Ground-space overlaps and the gap of a 5-state chain with a matrix-product ground state

On an infinite chain with the states |0⟩, |1⟩, |2⟩, |3⟩, |4⟩, Ω has amplitudes ⋯A(s₁)A(s₂)⋯, where
A(0) = [[0,2,0], [3,0,1], [0,3,0]]
A(1) = [[0,1,0], [1,0,3], [0,2,0]]
A(2) = [[1,0,−2], [0,−3,0], [−2,0,1]]
A(3) = [[2,0,1], [0,−1,0], [1,0,1]]
A(4) = [[1,0,1], [0,3,0], [−2,0,3]]
In H = Σhᵢ, each h projects 2 adjacent sites on the kernel of their density matrix in Ω. Bound the bulk gap Δ.

All bounds are rounded outwards (lower ones down, upper ones up). Percentages come from the printed bounds.

The entries of A(s₁)A(s₂) give the 2-site states that occur in Ω:
(1,1): 6|00⟩ + 2|01⟩ + 3|10⟩ + |11⟩ + 5|22⟩ + 5|24⟩ + 5|33⟩ − |42⟩ + 3|43⟩ − |44⟩
(1,2): −6|02⟩ − 2|03⟩ + 6|04⟩ − 3|12⟩ − |13⟩ + 3|14⟩ − 4|20⟩ − 3|21⟩ + 7|30⟩ + 4|31⟩ + 5|40⟩ + 3|41⟩
(1,3): 2|00⟩ + 6|01⟩ + |10⟩ + 3|11⟩ − 4|22⟩ − |23⟩ − 5|24⟩ − 3|32⟩ + 3|33⟩ + 5|34⟩ − |42⟩ + 2|43⟩ + 4|44⟩
(2,1): |02⟩ + 7|03⟩ + |04⟩ − 5|12⟩ + 5|13⟩ − 5|14⟩ − 9|20⟩ − 3|21⟩ − 3|30⟩ − |31⟩ + 9|40⟩ + 3|41⟩
(2,2): 9|00⟩ + 5|01⟩ + 11|10⟩ + 7|11⟩ + 9|22⟩ + 3|23⟩ − 9|24⟩ + 3|32⟩ + |33⟩ − 3|34⟩ − 9|42⟩ − 3|43⟩ + 9|44⟩
(2,3): −5|02⟩ + 4|03⟩ + 6|04⟩ + |12⟩ + 4|13⟩ + 10|14⟩ − 3|20⟩ − 9|21⟩ − |30⟩ − 3|31⟩ + 3|40⟩ + 9|41⟩
(3,1): 9|00⟩ + 3|01⟩ + 6|10⟩ + 2|11⟩ − 4|22⟩ − 3|23⟩ − 4|24⟩ − |32⟩ + 3|33⟩ − |34⟩ − 8|42⟩ − |43⟩ − 8|44⟩
(3,2): −9|02⟩ − 3|03⟩ + 9|04⟩ − 6|12⟩ − 2|13⟩ + 6|14⟩ − |20⟩ + 5|30⟩ + 3|31⟩ + 5|40⟩ + 4|41⟩
(3,3): 3|00⟩ + 9|01⟩ + 2|10⟩ + 6|11⟩ + 5|22⟩ − |23⟩ + |24⟩ − |32⟩ + 2|33⟩ + 4|34⟩ + 7|42⟩ + |43⟩ + 7|44⟩
They span 9 of 25 dimensions. Products of length 2 span all 3×3 matrices and 3 sites have exactly 9 zero-energy states. So on any longer stretch those differ only by their end indices, and Ω is the infinite chain's only one.

Lower bounds. Let εₘ be the least nonzero level of m consecutive terms with open ends. Terms more than 1 apart commute, so their products are ≥ 0, and ‖h‖ ≤ 1. Squaring the block and adding its translates, as Knabe did, then gives Δ ≥ (mεₘ − 1)/(m − 1), which no length below makes positive. A semidefinite program also looks for a γ for which H² − γH splits into positive m-term pieces and positive distant products, so Δ ≥ γ.
m | largest matrix | εₘ ≥ | unknowns in the program | γ | seconds
2 | 63 | 0.0603 | 72 | fails (≈ −0.60) | 0.1
3 | 313 | 0.0642 | – | not run | 0.1

The transfer map E(X) = ΣA(s)XA(s)ᵀ is [[6,1,5,1,6], [−2,6,8,3,2], [10,6,19,6,10], [−2,3,8,6,2], [9,−7,13,−7,11]] on X₁₁,X₁₃,X₂₂,X₃₁,X₃₃ and [[−2,7,5,8], [7,−2,8,5], [11,−1,5,9], [−1,11,9,5]] on X₁₂,X₂₁,X₂₃,X₃₂. From (x − 3)(x − 32)(x² + 13x + 72)(x² − 19x − 60)(x³ − 13x² − x − 179) = 0 its top eigenvalue is λ = 32, with left eigenvector L = [[163,0,23], [0,271,0], [23,0,180]] and right R = [[15,0,16], [0,44,0], [16,0,23]]. The next in modulus is 21.76, so the correlation length is 2.59.

Inner products of n-site ground states are entries of Eⁿ, here block by block:
E²: [[136,3,219,3,156], [68,77,240,68,108], [316,108,637,108,384], [68,68,240,77,108], [311,−53,323,−53,277]]; [[100,55,143,104], [55,100,104,143], [17,173,153,173], [173,17,173,153]]
E³: [[4398,385,6917,385,4734], [3490,1418,7464,1391,4286], [11290,2422,20403,2422,12922], [3490,1391,7464,1418,4286], [7801,−167,10445,−167,7931]]; [[1654,1591,2591,2882], [1591,1654,2882,2591], [2687,1523,3791,3243], [1523,2687,3243,3791]]
They fix δ = ‖G_XY G_YZ − G_XYZ‖, where G projects on the zero-energy states of adjacent stretches X, Y, Z. Following Fannes, Nachtergaele and Werner, cover the chain by blocks XY of m terms, s = |X| = |Z| sites apart. Each is at least εₘ(1 − G), and those projectors add up to an operator with gap at least 1 − 2δ. Averaging over the s placements gives Δ ≥ (s/m)εₘ(1 − 2δ):
2+1+2 sites: δ ≤ 0.818, no bound
2+2+2 sites: δ ≤ 0.609, no bound
Longer blocks need no diagonalization, as H_XYZ ≥ (H_XY + H_YZ)/2 has at least (1 − δ)/2 times the gap of its parts. On 2+2+2 sites δ ≤ 0.609, so ε₅ ≥ 0.0125. Then 3+3+3 sites have δ ≤ 0.307, so Δ ≥ (3/5)·0.0125·0.386 ≥ 0.00289.
Nachtergaele's martingale method instead sorts an excitation by the leftmost site Z at which it leaves the ground space. If YZ has n sites and m terms, X is infinite and δ√n < 1, then Δ ≥ εₘ(1 − δ√n)²/m:
∞+2+1 sites: δ ≤ 0.404, δ√3 ≤ 0.7, Δ ≥ 0.0603·0.3²/2 ≥ 0.00271
∞+3+1 sites: δ ≤ 0.272, δ√4 ≤ 0.544, Δ ≥ 0.0642·0.456²/3 ≥ 0.00444

One site has density matrix [[180946,143202,0,0,0], [143202,129078,0,0,0], [0,0,117929,19268,−116614], [0,0,19268,53131,−6120], [0,0,−116614,−6120,134756]]/615840. A single mode Σₓe^(ikx)(Oₓ − ⟨O⟩)Ω is orthogonal to Ω, so Δ is at most its energy f/S, where f and S are the Fourier sums over all x of ⟨O₀†HOₓ⟩ and of the connected Cₓ = ⟨O₀†Oₓ⟩. Cₓ and S come from unrounded values. The 9 best distinct bounds from the |s⟩⟨t|, with k the best multiple of π/2 or π/3 for each O:
O | ⟨O⟩ | C₀, C₁, C₂ | f | k | S | Δ ≤
|0⟩⟨2| | 0 | 0.191, 0.0266, 0.0296 | 0.165 + 0.00805 cos k | 0 | 0.418 | 0.414
|0⟩⟨3| | 0 | 0.0863, −0.0225, 0.00824 | 0.07812 − 0.008173 cos k | π | 0.1495 | 0.578
|0⟩⟨4| | 0 | 0.219, 0.0529, 0.0340 | 0.188 + 0.0136 cos k | 0 | 0.548 | 0.368
|1⟩⟨2| | 0 | 0.191, 0.0137, 0.0209 | 0.2101 − 0.004356 cos k | 0 | 0.3398 | 0.606
|1⟩⟨4| | 0 | 0.219, 0.0365, 0.0260 | 0.241 + 0.00514 cos k | 0 | 0.457 | 0.539
|2⟩⟨1| | 0 | 0.210, 0.0137, 0.0209 | 0.2107 + 0.05689 cos k | π | 0.2081 | 0.740
|4⟩⟨0| | 0 | 0.294, 0.0529, 0.0340 | 0.259 − 0.0291 cos k | 0 | 0.623 | 0.370
|4⟩⟨1| | 0 | 0.210, 0.0365, 0.0260 | 0.1875 − 0.01928 cos k | 0 | 0.4473 | 0.377
|4⟩⟨2| | −0.189 | 0.156, 0.0139, 0.00108 | 0.1678 − 0.03242 cos k | 0 | 0.1881 | 0.720
Optimizing a plane wave of one tensor that replaces the A's on 1, 2, 3 sites (36, 180, 900 parameters, 8 s) gives Δ ≤ 0.0459, 0.0412, 0.0404 at k = 0.

So 0.00444 ≤ Δ ≤ 0.0404, a width of 89% of the upper bound. Overlapping blocks reach 7.2% of the upper bound, and the martingale method 11%.